Extinction rate of a population with dormancy

Each site of an infinite chain is empty (0) or holds a particle (active, A, or dormant, D). Strings of adjacent sites change as follows:
A → 0 at rate 1
A → D at rate 1.5
D → A at rate 1.5
A0 → AA and 0A → AA at rate 0.5 each
D → 0 at rate 1
Bound the gap α above the empty state: the supremum of the rates at which the mean particle number decays exponentially from every finite start.

Bounds are rounded outwards (lower ones down, upper ones up). Percentages come from the printed bounds.

Let [w] count the occurrences of a pattern w, with * for any site, and let a prime denote the expected rate of change. Empty sites can be eliminated, as in [A0] = [A] − [AA] − [AD]. Then
[A]′ = −1.5[A] + 1.5[D] − [AA] − 0.5[AD] − 0.5[DA]
[D]′ = 1.5[A] − 2.5[D]
[AA]′ = [A] − 6[AA] + [AD] + [DA] + [A*A] − [AAA] − [ADA]
[AD]′ = 1.5[AA] − 5[AD] + 1.5[DD] + 0.5[A*D] − 0.5[AAD] − 0.5[ADD]
[DA]′ = 1.5[AA] − 5[DA] + 1.5[DD] + 0.5[D*A] − 0.5[DAA] − 0.5[DDA]
[DD]′ = 1.5[AD] + 1.5[DA] − 5[DD]

Lower bounds. These equations need not close. It is enough to find a combination F, at least a multiple of the particle number, with F′ ≤ −γF in every finite configuration; then α ≥ γ.
- F = 50[A] + 36[D] has F′ = −21[A] − 15[D] − 50[AA] − 25[AD] − 25[DA]. On the configurations A, D, AA, AD, DA, DD, −F′/F is 0.42, 0.42, 0.92, 0.71, 0.71, 0.42. In general −F′ − 0.41F = 0.5[A] + 0.24[D] + 50[AA] + 25[AD] + 25[DA] ≥ 0, so α ≥ 0.41.
- F = 50[A] + 40[D] − 16[AA] − 12[AD] − 12[DA] − 8[DD] = 34[A] + 32[D] + 12[0A] + 8[0D] + 4[A0] has F′ = −31[A] − 25[D] + 10[AA] + 7[AD] + 7[DA] + 4[DD] − 16[A*A] − 6[A*D] + 16[AAA] + 6[AAD] + 16[ADA] + 6[ADD] − 6[D*A] + 6[DAA] + 6[DDA]. On the configurations A, D, AA, AD, DA, DD, −F′/F is 0.62, 0.63, 0.62, 0.63, 0.63, 0.64. In general −F′ − 0.61F = 0.26[A] + 0.6[D] + 0.24[A0] + 0.56[AD] + 0.32[DA] + 0.88[DD] + 16[A0A] + 6[A0D] + 6[D0A] ≥ 0, so α ≥ 0.61.

Upper bounds. Ending the process once its particles span more than 2 sites only speeds the decay. The shapes A, D, AA, AD, DA, DD then have the generator G = [[−3.5,1.5,1,0,0,0], [1.5,−2.5,0,0,0,0], [2,0,−6,1.5,1.5,0], [1,1,1.5,−5.5,0,1.5], [1,1,1.5,0,−5.5,1.5], [0,2,0,1.5,1.5,−5]]. The vector f = (26, 25, 29, 32, 32, 36) has −Gf = (24.5, 23.5, 26, 27.5, 27.5, 34) ≤ 0.945f, so α ≤ 0.945. Widths 1, 2, 3, 5, 7 with f optimized give 1.42, 0.929, 0.745, 0.649, 0.6338 (the last in 2 s).

An F with F′ ≥ −γF likewise gives α ≤ γ. Linear programs over the patterns up to each length, verified in integers, give:
length | α ≥ | α ≤ | seconds
1 | 0.418 | 1.00 | 0.2
2 | 0.6239 | 0.733 | 0.2
3 | 0.6302 | 0.666 | 0.3
4 | 0.6309 | 0.644 | 0.8
5 | 0.6309 | 0.6358 | 8

So 0.6309 ≤ α ≤ 0.6338, a width of 0.46% of the upper bound. Counts of single sites reach 66% of the upper bound.